26 free fermions in a floor plan of nine rectangles

· A · · ·
· B C · ·
D E F G H
· I · · ·

The lettered columns are 1, 2, 1, 3 and 1 wide, and the rows, from the top, 2, 1, 3 and 3 high. Spinless fermions fill the lowest 26 levels λₙ of the continuum −∇² in their union, which has hard walls. Bound each level and the total energy. How sharp is Yang's inequality?

Bounds are rounded outwards (lower ones down, upper ones up). Gaps and percentages come from the printed bounds.

With area 37, the Li–Yau bound on the sum is 2π×26²/37 ≥ 114.7. Cutting the region into rectangles, and freeing each side that isn't entirely wall, lowers every level. A rectangle's levels are π² times the sum of (half-waves/length)² along x and y:

piece | size | hard on | levels/π²
A | 2×2 | left, right, top | (1/2)² + (1/4)² = 5/16; (1/2)² + (3/4)² = 13/16; too high: 1 + (1/4)² = 17/16
BC | 3×1 | left, right | (1/3)² + 0 = 1/9; (2/3)² + 0 = 4/9; 1 + 0 = 1; too high: (1/3)² + 1 = 10/9
DEF | 4×3 | left | (1/8)² + 0 = 1/64; (1/8)² + (1/3)² = 73/576; (3/8)² + 0 = 9/64; (3/8)² + (1/3)² = 145/576; (5/8)² + 0 = 25/64; (1/8)² + (2/3)² = 265/576; (5/8)² + (1/3)² = 289/576; (3/8)² + (2/3)² = 337/576; (7/8)² + 0 = 49/64; (5/8)² + (2/3)² = 481/576; (7/8)² + (1/3)² = 505/576; too high: (1/8)² + 1 = 65/64
GH | 4×3 | right, bottom, top | (1/8)² + (1/3)² = 73/576; (3/8)² + (1/3)² = 145/576; (1/8)² + (2/3)² = 265/576; (5/8)² + (1/3)² = 289/576; (3/8)² + (2/3)² = 337/576; (5/8)² + (2/3)² = 481/576; (7/8)² + (1/3)² = 505/576; too high: (1/8)² + 1 = 65/64
I | 2×3 | left, right, bottom | (1/2)² + (1/6)² = 5/18; (1/2)² + (1/2)² = 1/2; (1/2)² + (5/6)² = 17/18; too high: 1 + (1/6)² = 37/36

Hard partitions raise every level:

piece | size | levels/π²
AB, I | 2×3 | (1/2)² + (1/3)² = 13/36; (1/2)² + (2/3)² = 25/36; 1 + (1/3)² = 10/9; (1/2)² + 1 = 5/4; too high: 1 + (2/3)² = 13/9
C | 1×1 | too high: 1 + 1 = 2
DEFGH | 8×3 | (1/8)² + (1/3)² = 73/576; (1/4)² + (1/3)² = 25/144; (3/8)² + (1/3)² = 145/576; (1/2)² + (1/3)² = 13/36; (1/8)² + (2/3)² = 265/576; (5/8)² + (1/3)² = 289/576; (1/4)² + (2/3)² = 73/144; (3/8)² + (2/3)² = 337/576; (3/4)² + (1/3)² = 97/144; (1/2)² + (2/3)² = 25/36; (5/8)² + (2/3)² = 481/576; (7/8)² + (1/3)² = 505/576; (3/4)² + (2/3)² = 145/144; (1/8)² + 1 = 65/64; (1/4)² + 1 = 17/16; 1 + (1/3)² = 10/9; (3/8)² + 1 = 73/64; (7/8)² + (2/3)² = 697/576; (1/2)² + 1 = 5/4; too high: (9/8)² + (1/3)² = 793/576

Crouzeix–Raviart levels μₙ on triangles of diameter at most h give 1/λₙ ≤ 1/μₙ + (0.1893h)² (Liu). This proves λ₂₉ ≥ 12.4, which lets the Lehmann–Goerisch method turn 28 piecewise polynomial Ritz functions into lower bounds. Level by level, there are four lower bounds and two upper ones:

n | ≥ cut | ≥ enclosing 8×9 box | ≥ Liu | ≥ Lehmann | ≤ Ritz | ≤ partitioned
1 | 0.15 | 0.27 | 0.92 | 0.93284 | 0.93285 | 1.26
2 | 1.09 | 0.64 | 1.51 | 1.52402 | 1.52403 | 1.72
3 | 1.25 | 0.73 | 2.23 | 2.25000 | 2.25002 | 2.49
4 | 1.25 | 1.10 | 2.35 | 2.36960 | 2.36961 | 3.57
5 | 1.38 | 1.25 | 3.11 | 3.12885 | 3.12887 | 3.57
6 | 2.48 | 1.50 | 3.41 | 3.43507 | 3.43509 | 3.57
7 | 2.48 | 1.71 | 3.73 | 3.76389 | 3.76390 | 4.55
8 | 2.74 | 1.87 | 4.45 | 4.49886 | 4.49888 | 4.96
9 | 3.08 | 2.10 | 4.63 | 4.67246 | 4.67247 | 5.01
10 | 3.85 | 2.48 | 4.95 | 5.00079 | 5.00081 | 5.78
11 | 4.38 | 2.56 | 5.25 | 5.29803 | 5.29805 | 6.65
12 | 4.54 | 2.58 | 5.88 | 5.94502 | 5.94504 | 6.86
13 | 4.54 | 2.95 | 6.33 | 6.39004 | 6.39006 | 6.86
14 | 4.93 | 3.20 | 6.54 | 6.61252 | 6.61254 | 6.86
15 | 4.95 | 3.33 | 7.29 | 7.39477 | 7.39482 | 8.25
16 | 4.95 | 3.56 | 7.75 | 7.83951 | 7.83955 | 8.66
17 | 5.77 | 3.66 | 7.85 | 7.96005 | 7.96012 | 9.94
18 | 5.77 | 3.97 | 8.54 | 8.66099 | 8.66102 | 10.03
19 | 7.55 | 4.34 | 9.19 | 9.31202 | 9.31211 | 10.49
20 | 8.01 | 4.41 | 9.71 | 9.88335 | 9.88352 | 10.97
21 | 8.24 | 4.43 | 9.96 | 10.13849 | 10.13871 | 10.97
22 | 8.24 | 4.54 | 10.14 | 10.30641 | 10.30654 | 10.97
23 | 8.65 | 4.95 | 10.46 | 10.63417 | 10.63446 | 11.26
24 | 8.65 | 5.00 | 10.73 | 10.90802 | 10.90823 | 11.95
25 | 9.32 | 5.51 | 11.10 | 11.29678 | 11.29789 | 12.34
26 | 9.86 | 5.67 | 11.26 | 11.45474 | 11.45530 | 12.34

Below, bracketing sums the cut and partitioned columns, and the finer Liu row and the last row sum theirs. The other rows are separate runs. Rows with a polynomial degree use Lehmann–Goerisch and Ritz, on meshes that are plain or graded towards the re-entrant corners. Liu's totals are compared with the last upper bound.

method | size | total ≥ | total ≤ | gap/upper | time
bracketing | 5 and 4 pieces | 128 | 192 | 33% | –
Liu, h = 0.71 | 872 edges | 143.9 | – | 16% | 0.1 s
Liu, h = 0.18 | 14432 edges | 169.2 | – | 1.4% | 4.2 s
degree 2 | 265 functions | no bound, as Ritz value 28 is 12.51 | 177.5 | – | 30 ms
degree 3 | 625 functions | 168.1 | 172.2 | 2.4% | 80 ms
degree 3, graded | 1171 functions | 169.9 | 171.9 | 1.2% | 0.2 s
degree 5, graded | 4901 functions | 171.6112 | 171.6145 | 0.0019% | 0.7 s

In the plane, Yang's second inequality limits each level to three times the mean of those before it. For n = 2 to 26, the Ritz values make that at most 2.80, 3.69, 4.71, 5.31, 6.13, 6.83, 7.46, 8.22, 8.86, 9.48, 10.1, 10.8, 11.4, 12.0, 12.7, 13.4, 14.0, 14.7, 15.4, 16.1, 16.8, 17.4, 18.0, 18.7, 19.3. It comes closest at n = 20, where Lehmann's bound is 64% of the limit.